One electron on the bare nuclei of hydrogen peroxide

The 4 nuclei of H₂O₂ are fixed by this idealized Z-matrix, in bohr and degrees:
O1
O2 O1 2.75
H3 O1 1.85 O2 97
H4 O2 1.85 O1 97 H3 −130
One nonrelativistic electron in ℝ³ has H = −½Δ − Σ Zᵢ/rᵢ in atomic units. We enclose the deepest levels of this ion, H₂O₂¹⁷⁺.

Bounds are rounded outwards (lower ones down, upper ones up). Percentages come from the printed numbers.

Near a nucleus Z, the other 3 attract by Φ + U₁ + U₂ + …, where the multipole Uₗ has the angular mean square (Mₗrˡ)²/(2l+1), so M₁ is the field. Its 1s level should be near e = −Z²/2 − Φ. Distances are shown rounded, but all sums use them unrounded.
O1 and O2: Φ = 8/2.75 + 1/1.85 + 1/3.50 ≈ 3.736, so e ≈ −35.736. The fields at O1, 1.1 from O2, 0.29 from H3 and 0.082 from H4, combine to M₁ = 1.12; M₂ = 0.353 and M₃ = 0.179.

Cutting space into disjoint balls and their exterior, with Neumann conditions, lowers every level. For a nucleus alone in a ball of radius d, the slopes of hydrogen's regular s and p solutions at Zd give floors, in units of Z²: O (d = 1.1) has its first two levels above −0.501×64 and −0.151×64; H (d = 0.5) has no level under −3.056. In O1's ball the others attract by at most Σ Z/(distance − 1.1) ≈ 8/1.65 + 1/0.75 + 1/2.40, which rounds up to 6.6. The exterior's potential is harmonic, so it is lowest on some ball's surface. For each ball, here are that attraction, the floors under its first two levels, and the floor under the potential on its surface.
ball | others | first | second | surface
O1, O2 | 6.6 | −38.7 | −16.3 | −13.9
H3 (the worst H) | 8.9 | −12.0 | – | −10.9
So at most 2 levels lie under ρ = −16.3, set by O1's second level, and the ground energy is at least −38.7, against −162 for the united atom.

With that count, Temple's lower bound lies about σ²/(−16.3 − e) under the energy of a trial function with variance σ². A plain 1s has σ² ≈ M₁²/Z² + 9M₂²/2Z⁴ + 45M₃²/Z⁶. The factor 1 + Σ Uₗ(1/(lZ²) + r/((l+1)Z)), over l ≤ L, cancels those multipoles and gains about 9M₁²/4Z⁴ + 15M₂²/2Z⁶ + 525M₃²/8Z⁸.
O1 and O2: σ² ≈ 1.12²/64 + 0.353²/910 + 0.179²/5825 ≈ 0.020, and with every remainder bounded it is at most 0.020, costing 0.020/19.4 = 0.0010. Polarizing gains 0.00069 + 3.6×10⁻⁶ + 1.3×10⁻⁷, and leaves σ² ≤ 0.00018, 1.2×10⁻⁵, 4.6×10⁻⁶ for L = 1, 2, 3.

Lehmann's method treats the 2 functions together: if (H−λ)(H−ρ) is negative on the span of m of them, m levels lie between λ and ρ. Terms between sites are bounded by Cauchy–Schwarz. This and Ritz's upper bounds take 0.1 s of interval arithmetic. The table has each level's enclosure without polarization, its widths before rounding as L grows, and the best enclosure.
level | near | L=0 | widths at L=1, 2, 3 | best | width/Φ
1 | O1/O2 | [−35.7367, −35.7356] | 1×10⁻⁵, 6×10⁻⁶, 5×10⁻⁶ | [−35.736341, −35.736335] | 0.0002%
2 | O1/O2 | [−35.7367, −35.7356] | 1×10⁻⁵, 5×10⁻⁶, 5×10⁻⁶ | [−35.736336, −35.736330] | 0.0002%

O1 and O2, 2.75 apart, have an element of H − e of at most 6×10⁻⁶ between their functions, which limits the widths more than σ² does. Levels 1 and 2 aren't resolved, and differ by at most 1.1×10⁻⁵. The balls' −38.7 was 8.3% too low.